Deep tunnelling of CD₃ in 1,1-dibromoethane

The CD₃ group of 1,1-dibromoethane (SMILES CC(Br)Br) turns about its C–C bond. In cm⁻¹, on 2π-periodic functions,

H = −2.65 d²/dφ² + V, V = 1653(1 − cos 3φ)/2 + 14(1 − cos 6φ)/2.

V was fitted to MP2/def2-TZVP energies along a relaxed scan, and F = 2.65 comes from the reduced moment of inertia; the rounded numbers define H.

The ground state, of energy E₀, has period 2π/3. The lowest level whose state gains a phase exp(2πi/3) over that angle lies higher by δ. Bound δ without subtracting two energies. All claims are about this model, not about experiment.

Bounds on E₀, δ and the integrals M and R are rounded outwards (lower ones down, upper ones up), but the tabulated q± and ψ± to the nearest. Ratios, percentages and bounds on δ come from the printed numbers.

Put θ = 3φ, let ψ be the ground state, and write M = ∫ψ² dθ and R = ∫ψ⁻² dθ over one period. Write the other state as fψ, with f(θ + 2π) = exp(2πi/3)f(θ). Then δ = min 23.85∫ψ²|f′|²/∫ψ²|f|². Over any period f changes by √3|f|, so by Cauchy–Schwarz 3|f|² ≤ R∫ψ²|f′|², and δ ≥ 71.55/(MR). Since 4·14 < 1653, V rises all the way from θ = 0 to π, and ψ falls. Now try f = 1 + (exp(2πi/3) − 1)t, with t(θ) = R⁻¹∫₀^θ ψ⁻². It has |f|² = 1 − 3t(1 − t), and ψ²t ≤ θ/R up to π, so ∫ψ²|f|² ≥ M − 3π²/R and δ ≤ 71.55/(MR − 3π²).

A rough E₀ is enough. With c = cos θ, exp(4.1c) has local energy 439.5815 − 728.715c + 386.9185c² ≥ 96.4, which is Barta's lower bound. The state cos^16(θ/2) has ⟨c⟩ = 16/17 and energy 23.85·16²/124 + 1653/34 + 14·33/(17·18) ≈ 49.24 + 48.62 + 1.51. So 96.4 ≤ E₀ ≤ 99.4.

Start at the barrier top with ψ = 1, ψ′ = 0, and follow ψ″ = qψ, q = (V − E₀)/23.85, into the well. By Sturm's comparison a larger q makes ψ larger. On 4 steps of 45°, use q₊ = (max V − 96.4)/23.85 or q₋ = (min V − 99.4)/23.85, with values of ψ± at each step's end:

θ | V | q₋ | q₊ | ψ₋ | ψ₊
180° to 135° | 1653.0 to 1417.9 | 55.28 | 65.27 | 172 | 285
135° to 90° | 1417.9 to 840.5 | 31.07 | 55.41 | 16000 | 103000
90° to 45° | 840.5 to 249.1 | 6.276 | 31.20 | 183000 | 9630000
45° to 0° | 249.1 to 0.0 | −4.168 | 6.402 | held | 1.12×10⁸

The first entries are cosh(7.435π/4) and cosh(8.079π/4). ψ₋ is held constant from the step on which it would turn down, since the true ψ keeps rising. Integrating exactly, M ≤ 2∫ψ₊² ≤ 4.68×10¹⁵ and R ≤ 2∫ψ₋⁻² ≤ 0.269, which already proves δ ≥ 5.68×10⁻¹⁴ cm⁻¹. The table refines the steps, and its starred rows use 99.288 ≤ E₀ ≤ 99.29, from 15 plane waves and a Schur complement.

steps | M | R | δ | upper/lower | time
4 | [6.51×10¹⁰, 4.68×10¹⁵] | [0.247, 0.269] | [5.68×10⁻¹⁴, 4.45×10⁻⁹] | 78000 | 1 ms
20 | [1.19×10¹³, 1.14×10¹⁴] | [0.2476, 0.2489] | [2.52×10⁻¹², 2.43×10⁻¹¹] | 9.6 | 2 ms
100 | [2.91×10¹³, 4.85×10¹³] | [0.24775, 0.24813] | [5.94×10⁻¹², 9.93×10⁻¹²] | 1.67 | 7 ms
500 | [3.46×10¹³, 4.08×10¹³] | [0.24779, 0.24807] | [7.06×10⁻¹², 8.35×10⁻¹²] | 1.18 | 40 ms
2500 | [3.59×10¹³, 3.94×10¹³] | [0.24780, 0.24806] | [7.32×10⁻¹², 8.05×10⁻¹²] | 1.100 | 200 ms
2500* | [3.602×10¹³, 3.667×10¹³] | [0.2480365, 0.2480417] | [7.86×10⁻¹², 8.01×10⁻¹²] | 1.019 | 200 ms
20000* | [3.6302×10¹³, 3.6384×10¹³] | [0.24803870, 0.24803950] | [7.928×10⁻¹², 7.947×10⁻¹²] | 1.0024 | 1.5 s

At 2500 steps the rough E₀ accounts for 80% of ln(upper/lower). In the end E₀ is known to 0.002 cm⁻¹ and δ to 1.9×10⁻¹⁴, or 0.24% of itself; subtraction would need both levels to 16 digits (uncertified, it gives 7.9371×10⁻¹²). Half a tunnelling period of the CD₃ group in 1,1-dibromoethane is about 2.1 s. Mathieu's deep-well formula 143.1·√(2/π)·s^(3/4)·exp(−4√s), with s = 1653/23.85 ≈ 69.3082 and the term 14(1 − cos 6φ)/2 ignored, gives 9.46×10⁻¹², or 1.19 times the lower bound.

Gaps and ratios use the printed bounds unless stated. Intermediate decimals and uncertified values are each rounded from full precision. The final bounds are the row with 20000 steps, and the worked staircase is the first row.